Casimir inequalities for the spin-1 Heisenberg polyacene strip

Each cell n ∈ ℤ has spins aₙ, bₙ, cₙ and dₙ of length 1 (ħ = 1), and

H = Σₙ [aₙ·cₙ + bₙ·dₙ + cₙ·aₙ₊₁ + dₙ·bₙ₊₁ + 2 aₙ·bₙ].

Bound the ground-state energy per cell, e, in exact rationals by adding angular momenta.

Bounds and percentage ranges are rounded outwards (lower ends down, upper ends up), but a fraction's decimal after ≈ is rounded to the nearest. The gap and percentages come from the printed bounds.

Averaged over n, let x = ⟨aₙ·cₙ + bₙ·dₙ + cₙ·aₙ₊₁ + dₙ·bₙ₊₁⟩/4 and y = ⟨aₙ·bₙ⟩, so that e = 4x + 2y. A block here is two groups of spins, with one coupling inside each and one between them. The pairs in a group of total length A add up to [A(A + 1) − Σs(s + 1)]/2, and groups of lengths A ≥ B have a scalar product in [−B(A + 1), AB]. A block's lowest level, averaged over its images under the lattice's symmetries, is a linear inequality on the means, and a linear program combines these.

Single bonds give x ≥ −2 and y ≥ −2, so e ≥ −8 − 4 = −12.

Blocks of three spins:
- c₁·(a₁ + a₂) ≥ −1×(2 + 1), so x ≥ −3/2 (the last optimum had −2).
- a₁·(b₁ + c₁) ≥ −1×(2 + 1), so x + y ≥ −3 (was −4).
Then e = 2x + 2(x + y) ≥ −3 − 6 = −9. An optimal point is x = −3/2, y = −3/2.

Blocks of four spins:
- a₂·(c₁ + b₂ + c₂) ≥ −1×(3 + 1), so 2x + y ≥ −4 (was −9/2).
Then e = 2(2x + y) ≥ −8. An optimal point is x = −1, y = −2. Such blocks of five or six gain nothing in x and y alone.

All two-group blocks of up to six among seven consecutive spins (ordered a₁, b₁, c₁, d₁, a₂, …), with 10 unknowns, stay at −8.

From above, take products of blocks in which two groups at full length are coupled to their least total spin. The projection theorem gives the moments, and a bond between blocks has their product. Periods of 1 and 2 cells were searched.
- Single spins, repeated every cell: point a₁, d₁ up and b₁, c₁ down. Then x = −1 and y = −1, so e ≤ −6.
- Pairs: nothing lower was found.
- Up to five spins, repeated every two cells: couple d₁ + a₂ + d₂ (spin 3) with b₂ to total spin 2, pointing down, so that, for example, ⟨d₁·b₂⟩ = −4/3, ⟨dᶻ₁⟩ = −8/9 and ⟨bᶻ₂⟩ = 2/3; likewise c₂ + b₃ + c₃ with a₃, pointing up. Then x = (−4×4/3 − 4×64/81)/8 = −86/81 and y = −4/3, so e ≤ −560/81 ≈ −6.9136.

Numerically, weighted clusters of 8 spins certify e ≥ −7.892 (0.1 s for the best cluster tried), and a matrix-product state of bond dimension 32 certifies e ≤ −7.648 (0.7 s). The gap between the rational bounds −8 and −560/81 is 1.09, about 14% of |e| ≈ 7.648. By the numerical bounds, the rational lower bound's own error is 9 to 33% of that gap.

The matrix-product state has x = −1.214 and y = −1.396 (uncertified).

With coupling J on the y bonds, e = 4x + Jy. The inequalities above give:

J | optimal x, y | e ≥
0 to 2 | −3/2, −1 | −6 − J
2 to 4 | −1, −2 | −4 − 2J